Anticommutation bounds for the XY model in a field on a 10-site fragment of the kagome lattice

With Pauli matrices X, Y, Z on 10 sites, H is the sum of
4XᵢXⱼ + YᵢYⱼ on i–j = 1–2, 1–3, 2–3, 3–5, 3–6, 4–5, 4–7, 5–6, 5–7, 6–8, 8–9, 8–10, 9–10
−2Zᵢ on every site
Bound its lowest eigenvalue E₀.

Bounds, including those on the stars' eigenvalues, are rounded outwards (lower ones down, upper ones up). Percentages come from the printed bounds.

The 36 terms alone give E₀ ≥ −13×4 − 13×1 − 10×2 = −85. If strings P anticommute in pairs, (Σ cP)² = Σ c². Split H into such groups, and add up their minima:
  4X₁X₂ + Y₁Y₃ − 2Z₁ ≥ −√21
  Y₁Y₂ + 4X₂X₃ − 2Z₂ ≥ −√21
  4X₁X₃ + Y₂Y₃ − 2Z₃ ≥ −√21
  4X₃X₅ + Y₄Y₅ ≥ −√17
  Y₃Y₅ + 4X₅X₇ − 2Z₅ ≥ −√21
  4X₃X₆ + Y₆Y₈ ≥ −√17
  Y₃Y₆ + 4X₅X₆ − 2Z₆ ≥ −√21
  4X₄X₅ + Y₄Y₇ − 2Z₄ ≥ −√21
  4X₄X₇ + Y₅Y₇ − 2Z₇ ≥ −√21
  Y₅Y₆ + 4X₆X₈ ≥ −√17
  4X₈X₉ + Y₉Y₁₀ − 2Z₉ ≥ −√21
  Y₈Y₉ + 4X₈X₁₀ − 2Z₈ ≥ −√21
  Y₈Y₁₀ + 4X₉X₁₀ − 2Z₁₀ ≥ −√21
So E₀ ≥ −10×√21 − 3×√17 ≥ −58.196.

Halving some terms between two groups does better:
  4X₁X₂ + Y₂Y₃ − 2Z₂ ≥ −√21
  Y₁Y₂ + 4X₁X₃ − 2Z₁ ≥ −√21
  Y₁Y₃ + 4X₃X₅ − Z₃ ≥ −√18
  4X₂X₃ + Y₃Y₆ − Z₃ ≥ −√18
  Y₃Y₅ + 4X₄X₅ − Z₅ ≥ −√18
  4X₃X₆ + Y₅Y₆ − 2Z₆ ≥ −√21
  Y₄Y₅ + 4X₄X₇ − 2Z₄ ≥ −√21
  Y₄Y₇ + 4X₅X₇ − 2Z₇ ≥ −√21
  4X₅X₆ + Y₅Y₇ − Z₅ ≥ −√18
  4X₆X₈ + Y₈Y₁₀ − Z₈ ≥ −√18
  Y₆Y₈ + 4X₈X₉ − Z₈ ≥ −√18
  Y₈Y₉ + 4X₉X₁₀ − 2Z₉ ≥ −√21
  4X₈X₁₀ + Y₉Y₁₀ − 2Z₁₀ ≥ −√21
So E₀ ≥ −7×√21 − 6×√18 ≥ −57.534.

Or split H into stars, each with the field on a site and half of each of its bonds. Their lowest eigenvalues are at least −4.583 for {1,2,4,7,9,10}, −8.328 for {3,5} and −6.425 for {6,8}, so E₀ ≥ −57.004.

From above, take a stabilizer state with Z₁ = Z₇ = Z₉ = +1 and X₂X₃ = X₃X₆ = X₄X₅ = Y₄Y₅ = X₆X₈ = X₈X₁₀ = −1. The other 27 terms average 0, as each anticommutes with one of these (X₁X₂ with Z₁, Y₁Y₂ with Z₁, X₁X₃ with Z₁, Y₁Y₃ with Z₁, Y₂Y₃ with X₃X₆, X₃X₅ with Y₄Y₅, Y₃Y₅ with X₂X₃, Y₃Y₆ with X₂X₃, …). So E₀ ≤ −5×4 − 3×2 − 1 = −27.

Diagonalization certifies −30.62609 ≤ E₀ ≤ −30.62608. Relative to that upper bound, the groups are 88% off, the stars 86% and the stabilizer state 12%. A moment bound minimizes ⟨H⟩ requiring only ⟨O†O⟩ ≥ 0, for O in the span of 1 and:
  the 30 single Paulis (50 moments after symmetry): E₀ ≥ −35.001, 14% off
  the 36 terms, knowing only which anticommute (Lovász): E₀ ≥ −57.219, 87% off
  the terms, with their true products (180 moments): E₀ ≥ −33.323, 8.8% off
  + all strings on a site or bond (496 moments, 0.6 s): E₀ ≥ −30.707, 0.26% off
  + products of touching terms (801 moments, 1 s): E₀ ≥ −30.6311, 0.016% off
  + products of any two terms (3749 moments, 140 s): E₀ ≥ −30.6261, <0.001% off

Uncertified means of each type of term:
term | Lovász | last relaxation | a ground state
XX | −0.909 | −0.347 | −0.347
YY | −0.228 | −0.109 | −0.109
Z | 0.350 | 0.558 | 0.558